The mixture A₄B₂C in a three-dimensional trap, with Gaussian forces

Four bosons A of mass 6, two bosons B of mass 1 and one particle C of mass 1 move in ℝ³, each with p²/2m + ½mx² (ħ = ω = 1). A pair at distance r has V = 0 for AA, V = −2 exp(−r²) for AB, V = −0.5 exp(−r²) for AC, V = 0.5 exp(−r²) for BB and V = 2 exp(−r²) for BC. E is the ground-state energy.

Bounds, including those on the pairs' levels, are rounded outwards (lower ones down, upper ones up). The gap and percentages come from the printed numbers.

The total mass is 24 + 2 + 1 = 27. Post's identity makes H − 3/2 a sum of pair terms ½wp² + ½kr² + V, with k = mm′/27 and w = (m + m′)²/(27mm′). Bazley's projection certifies their levels.
pair | number | k | w | √(wk) | first order | level ≥
AA | 6 | 4/3 | 4/27 | 0.44444 | 0.6667 + 0 | 0.6666
AB | 8 | 2/9 | 49/162 | 0.25926 | 0.3889 − 0.6271 | −0.5816
AC | 4 | 2/9 | 49/162 | 0.25926 | 0.3889 − 0.1568 | 0.2067
BB | 1 | 1/27 | 4/27 | 0.07407 | 0.1111 + 0.0962 | 0.1668
BC | 2 | 1/27 | 4/27 | 0.07407 | 0.1111 + 0.3849 | 0.2096
So E ≥ 1.5 + 6 × 0.6666 − 8 × 0.5816 + 4 × 0.2067 + 0.1668 + 2 × 0.2096 = 2.2596.

The internal kinetic energy of A₄ and B₂ can be reshared, since any normalized mix of pᵢ − P/N, pⱼ − P′/N′ and two species' relative momentum is conjugate to r, with P and P′ their total momenta. A share s from N bosons of total mass M gives like pairs w = 4s/M, and n unlike pairs √w = Σ√(s(N − 1)²/Mn) + √((M + M′)²/27MM′n). A gives 0.59 (was 8/9) to AA, 0.362 (was 2/27) to AB and 0.048 (was 1/27) to AC; B gives 0.988 (was 8/9) to AB, 0.007 (was 2/27) to BB and 0.005 (was 1/27) to BC (0.65 s to optimize).
pair | w, rounded down | √(wk) | first order | level ≥
AA | 0.59 × 1/6 ≥ 0.098333 | 0.36209 | 0.5431 + 0 | 0.5431
AB | [√(0.362 × 3/64) + √(0.988 × 1/16) + √(169/2592)]² ≥ 0.40208 | 0.2989 | 0.4484 − 0.5569 | −0.4139
AC | [√(0.048 × 3/32) + √(625/2592)]² ≥ 0.31150 | 0.2631 | 0.3947 − 0.1549 | 0.2148
BB | 0.007 × 2 ≥ 0.014000 | 0.02277 | 0.0342 + 0.2437 | 0.1077
BC | [√(0.005 × 1/4) + √(1/12)]² ≥ 0.10499 | 0.06236 | 0.0935 + 0.4549 | 0.1939
Now E ≥ 1.5 + 6 × 0.5431 − 8 × 0.4139 + 4 × 0.2148 + 0.1077 + 2 × 0.1939 = 2.8021.

From above take exp(−½Σar²), with a = 1.5 for AA, 0.61 for AB, 0.25 for AC, 0.015 for BB and −0.065 for BC. A pair has ⟨r²⟩ = (3/2)R and ⟨exp(−r²)⟩ = (1 + R)^(−3/2), where R is its resistance in a network of conductances a. Modes within A have stiffness 4 × 1.5 + 2 × 0.61 + 1 × 0.25 = 7.47 and within B have stiffness 4 × 0.61 + 2 × 0.015 − 1 × 0.065 = 2.405. Energies are rounded up.
pair | R | (3/4)a(1/m + 1/m′) | (3/4)kR | ⟨V⟩ | all such pairs
AA | 2/7.47 ≈ 0.26774 | 0.3750 | 0.2678 | 0 | 3.8568
AB | (3/4)/7.47 + (1/2)/2.405 + 1/4.731 ≈ 0.5197 | 0.5338 | 0.0867 | −1.0675 | −3.5760
AC | (3/4)/7.47 + 1/0.86644 ≈ 1.2545 | 0.2188 | 0.2091 | −0.1477 | 1.1208
BB | 2/2.405 ≈ 0.831601 | 0.0225 | 0.0232 | 0.2018 | 0.2475
BC | (1/2)/2.405 + 1/0.69993 ≈ 1.6366 | −0.0975 | 0.0455 | 0.4672 | 0.8304
With the centre of mass, E ≤ 3.9795.

So 2.8021 ≤ E ≤ 3.9795. The gap 1.1774 is 11% of the trial state's Σ|⟨V⟩| = 10.3, and resharing closed 32% of Post's. Gaussians of the unrounded widths overshoot the reshared levels by totals of 0.0010 for AA, 0.1069 for AB, 0.1313 for AC, 0.1299 for BB and 0.7338 for BC, leaving 0.0745 for the trial state's extra kinetic energy and rounding. Attraction wins, as E is below the free 10.5. Without the trap this state has internal energy −0.771 or less, so some of the atoms bind by themselves.

Changing only AB gives:
V for AB | A's share to AB | Post | reshared | upper
2 exp(−r²) | 0.038 | 12.704 | 12.731 | 13.830
−exp(−r²) | 0.205 | 6.734 | 6.896 | 7.849
−4 exp(−r²) | 0.582 | −8.447 | −6.936 | −5.558